Exactly solvable pieces for the spin-2 Heisenberg model on a modulated hyperkagome lattice, J = (−1/4, 1, 3/4)

Spins 2 sit on an infinite hyperkagome lattice with a periodic pattern of couplings. Its 3D cell has six sites (A1, A2, B1 to B4), and B4(0,0,−1) is B4 shifted by (0,0,−1) cells. Each cell's twelve bonds form three symmetry classes:
class 1, J₁ = −1/4: A1–B2, A1–B4(0,0,−1), A2–B1, A2–B3 (making three-site paths)
class 2, J₂ = 1: A1–B1, A1–B3(−1,0,−1), A2–B2(0,−1,0), A2–B4 (making three-site paths)
class 3, J₃ = 3/4: B1–B2, B1–B4, B2–B3(0,1,0), B3–B4(1,0,0) (making chains)
H = Σ J Sᵢ·Sⱼ counts each bond once, with ħ = 1. Bound the ground-state energy per site, e.

Decimal bounds are rounded outwards (lower ones down, upper ones up). Gaps and percentages come from the printed numbers.

Let cₖ be the mean of ⟨S·S⟩ over class k. The classes have 2/3, 2/3 and 2/3 bonds per site, so e = −(1/6)c₁ + (2/3)c₂ + (1/2)c₃. An operator inequality on a small piece, averaged over its symmetry copies, constrains c₁, c₂ and c₃ in any state. Minimizing e under such constraints gives a lower bound. A piece's sites are numbered as listed, and a sum of spins shares its letter with its quantum number.

Single bonds allow −6 ≤ c₁, c₂, c₃ ≤ 4, so e ≥ −23/3, with the optimum c = (4, −6, −6).

Stars.
(a) On the two-arm star {A1, B1, B3(−1,0,−1)}, K = S₂+S₃ and T = S₁+K give S₁·K = (1/2)T(T+1) − (1/2)K(K+1) − 3, with minimum −10 at (K, T) = (4, 2) (next −8 at (3, 1), then −7 at (4, 3)). Its two bonds of class 2 give 2c₂ ≥ −10, which the last optimum's −12 violates.
(b) On the three-arm star {B1, A1, B2, B4}, K = S₂+S₃+S₄ and T = S₁+K give S₁·K = (1/2)T(T+1) − (1/2)K(K+1) − 3, with minimum −14 at (K, T) = (6, 4) (next −12 at (5, 3), then −10 at (4, 2)). Its bonds 1–2 (class 2) and 1–3, 1–4 (class 3) give c₂ + 2c₃ ≥ −14, which the last optimum's −18 violates.
By c₁ ≤ 4, (a) and (b), e = (1/6)(−c₁) + (5/24)(2c₂) + (1/4)(c₂ + 2c₃) ≥ −2/3 − 25/12 − 7/2 = −25/4, now at c = (4, −5, −9/2).

Simplices gain nothing, as c = (4, −5, −9/2) still satisfies the one inequality kept for these pieces: c₁ + c₂ + c₃ ≥ −9, from equal weights on the triangle {A1, B1, B2}.

Pieces with weighted inner bonds.
(c) On the triangle {B1, A1, B2}, K = S₂+S₃ and T = S₁+K give 2S₁·K + S₂·S₃ = T(T+1) − (1/2)K(K+1) − 12, with minimum −16 at (K, T) = (3, 1) and (4, 2) (next −15 at (2, 0), then −13 at (2, 1)). Its bonds 2–3 (class 1), 1–2 (class 2) and 1–3 (class 3), counted with their weights, give c₁ + 2c₂ + 2c₃ ≥ −16, which the last optimum's −15 satisfies.
They gain nothing, as c = (4, −5, −9/2) still satisfies all 102 inequalities kept for these pieces. The others aren't listed here.

Trial states give upper bounds.
Put A2, B1 and B3 down and A1, B2 and B4 up in every cell. Then 0 of 4, 4 of 4 and 4 of 4 bonds are antiparallel, so c = (4, −4, −4) and e ≤ −16/3 < −5.3333.
On each antiparallel bond, with i up and j down, now apply exp(−2iθ SˣᵢSʸⱼ), and write s = sin θ, u = cos θ. These gates commute, and a partner of spin S shortens a site's mean spin by u^(2S). Summing 2S over a site's partners gives m = 8 (A1, A2) and 12 (B1, B2, B3, B4). With g = uᵐ⁻¹, a gated bond's ⟨S·S⟩ is multiplied by gᵢgⱼ + s(gᵢ + gⱼ), and any other's by u^(2S) for each partner that its ends don't share:
  c₁ = 4u¹²
  c₂ = −4u¹⁸ − 4su⁷ − 4su¹¹
  c₃ = −4u²² − 8su¹¹
At s = 0.09, c ≈ (3.8095, −4.4118, −4.3462) and e ≤ −5.7492.

Each row keeps the pieces above it, except in the last column. Gaps run from the exact fractions above to the −5.7492 of the gated state, relative to its magnitude.
pieces added | inequalities kept for these pieces (the strongest for each left side) | e ≥ | gap | e ≥ from these and single bonds
single bonds | 6 | −7.6667 | 33% | −7.6667
stars | 12 | −6.2500 | 8.7% | −6.2500
simplices | 1 | −6.2500 | 8.7% | −7.6667
pieces with weighted inner bonds | 102 | −6.2500 | 8.7% | −6.6667
The last column also rests on:
  for pieces with weighted inner bonds, e = (5/12)(−c₁) + (1/6)c₂ + (1/4)(c₁ + 2c₂ + 2c₃) ≥ −5/3 − 1 − 4 = −20/3
Of the inequalities kept in all rows together, 111 aren't printed above, as no bound in the table needs them.

So −6.2500 ≤ e ≤ −5.7492. The gated state leaves slack 0.1905 in c₁ ≤ 4, 1.1764 in (a) and 0.8958 in (b). Multiplied by 1/6, 5/24 and 1/4, that is 6%, 49% and 45% of the gap of 0.5008. With e ≤ −5.7492, single bonds and the lettered inequalities force c₁ ≥ 2.198; −5.000 ≤ c₂ ≤ −3.798; −5.101 ≤ c₃ ≤ −3.498.